Replacing the long-range repulsion in an acyclic C₁₂H₁₄ non-Kekulé diradical by a short-range lower bound

The molecule is C₁₂H₁₄, with the SMILES [CH2]C(=C)C(=CC=CC=C)C([CH2])=C. Its 12 carbons, numbered in that order, have one π orbital each, and the 11 bonds are 1–2–3, 4–5–6–7–8–9, 10–11, 2–4, 4–10 and 10–12. The Hamiltonian is H = −t Σ hᵢⱼ + U Σ nᵢ↑nᵢ↓ + Σ Vᵢⱼ(nᵢ − 1)(nⱼ − 1), where hᵢⱼ = Σσ (c†ᵢσ cⱼσ + h.c.) hops along a bond. Here t = 2.4 eV and U = 11.13 eV. The geometry is idealized as flat, with bonds of 1.4 Å and 120° angles; 1–2–4–5, 2–4–5–6, 2–4–10–11, 4–5–6–7, 5–6–7–8 and 6–7–8–9 are trans. The last sum has each pair of atoms once. At r Å apart, Vᵢⱼ is the Mataga–Nishimoto form U/(1 + Ur/14.4) rounded to 0.01 eV, which at the shortest distances gives 5.35 eV at 1.40 Å, 3.87 eV at 2.425 Å and 3.52 eV at 2.80 Å.

E₀ is the lowest energy of this finite Pariser–Parr–Pople model with 12 π electrons. How much of the repulsion can a short-range model keep, while staying below it as an operator?

Bounds are rounded outwards (lower ones down, upper ones up), and the uniform repulsion W is rounded down. Errors come from the printed numbers.

Up to one-body terms the repulsion is ½Σᵢⱼ Vᵢⱼnᵢnⱼ, with Vᵢᵢ = U. Some of its rows are:
atom 1: 11.13, 5.35, 3.87, 3.87, 2.88, 2.34, 1.95, 1.68, 1.47, 3.52, 2.62, 3.87
atom 2: 5.35, 11.13, 5.35, 5.35, 3.87, 2.88, 2.34, 1.95, 1.68, 3.87, 2.88, 3.52
atom 3: 3.87, 5.35, 11.13, 3.87, 3.52, 2.62, 2.27, 1.87, 1.65, 2.88, 2.34, 2.62
atom 4: 3.87, 5.35, 3.87, 11.13, 5.35, 3.87, 2.88, 2.34, 1.95, 5.35, 3.87, 3.87
atom 5: 2.88, 3.87, 3.52, 5.35, 11.13, 5.35, 3.87, 2.88, 2.34, 3.87, 3.52, 2.88
atom 6: 2.34, 2.88, 2.62, 3.87, 5.35, 11.13, 5.35, 3.87, 2.88, 3.52, 3.87, 2.62

Put xᵢ = nᵢ − 1, so that Σxᵢ = 0; all eigenvalues below are on such neutral vectors. If V − W is positive semidefinite on them, dropping ½x·(V − W)x can only lower the energy. This is Onsager's argument, and it leaves the repulsion W and a one-body potential. The simpler model's ground state, tried in the full H, also gives an upper bound. A uniform on-site W can be as large as V's least eigenvalue, 4.564 eV, whose charge pattern is (0.13, −0.46, 0.16, 0.62, −0.33, 0.14, −0.04, −0.005, −0.01, −0.45, 0.12, 0.13). With W = 4.56 eV, the dropped term's mean in H's numerical ground state is spread over V's eigenvectors as follows.

eigenvalue v | ⟨x²⟩ along it | ½(v − 4.56)⟨x²⟩
4.564 | 0.5206 | 0.001
4.967 | 0.4899 | 0.100
5.072 | 0.4590 | 0.118
5.314 | 0.4244 | 0.160
6.150 | 0.3895 | 0.310
6.614 | 0.2004 | 0.206
7.147 | 0.1933 | 0.250
7.503 | 0.2032 | 0.299
10.291 | 0.1180 | 0.338
11.636 | 0.0485 | 0.172
17.159 | 0.0398 | 0.251

A small semidefinite program then chooses, for each of three ranges, a W that is positive semidefinite on neutral vectors and makes that mean nearly least, and V − W ⪰ 0 is checked exactly after rounding. The longest-ranged W is not shown. The table has each entry where some W isn't 0.

atom or pair | V | W on-site | W up to one bond
1 | 11.13 | 6.16 | 6.30
2 | 11.13 | 3.91 | 6.47
3 | 11.13 | 6.10 | 6.96
4 | 11.13 | 4.49 | 6.29
5 | 11.13 | 5.05 | 6.18
6 | 11.13 | 4.29 | 5.62
7 | 11.13 | 5.54 | 5.44
8 | 11.13 | 3.96 | 6.68
9 | 11.13 | 7.07 | 8.11
10 | 11.13 | 3.89 | 5.94
11 | 11.13 | 6.60 | 6.60
12 | 11.13 | 6.27 | 6.20
1–2 | 5.35 | 0 | 1.10
2–3 | 5.35 | 0 | 1.19
2–4 | 5.35 | 0 | 0.90
4–5 | 5.35 | 0 | 0.87
4–10 | 5.35 | 0 | 0.83
5–6 | 5.35 | 0 | 0.83
6–7 | 5.35 | 0 | 0.52
7–8 | 5.35 | 0 | 0.56
8–9 | 5.35 | 0 | 1.76
10–11 | 5.35 | 0 | 0.95
10–12 | 5.35 | 0 | 0.62

Each interacting model's energy is certified by Barta's inequality in Lieb's cone of spin-reflection-positive states, in about 5.1 s. The best determinant found, with Sᶻ = 1, gives −17.496 eV, which is 1.905 eV above the last row's upper bound. Errors are measured from that bound, as shares of this correlation energy.

W | largest eigenvalue of V − W | dropped term's mean in H's state | Σ⟨nᵢ↑nᵢ↓⟩ in the simpler model | E₀ ≥ | E₀ ≤ | lower bound's error
none (Hartree) | 17.16 | 9.241 | degenerate | −32.351 | – | 680%
uniform on-site | 12.60 | 2.205 | 1.84 | −21.922 | −19.007 | 132%
on-site | 12.02 | 1.468 | 1.72 | −21.055 | −19.170 | 87%
up to one bond | 9.10 | 0.788 | 1.65 | −20.252 | −19.328 | 45%
up to two bonds | 5.35 | 0.428 | 1.60 | −19.850 | −19.379 | 24%
all of V | 0.00 | 0.000 | 1.54 | −19.402 | −19.401 | –

Cutting V off in the fluctuations x, while keeping the one-body potential, isn't safe. Taking U alone or U and the bonds' Vᵢⱼ as W leaves least eigenvalues of −6.57 and −8.19 eV in V − W, and gives energies of about −13.306 and −19.361 eV, both above E₀.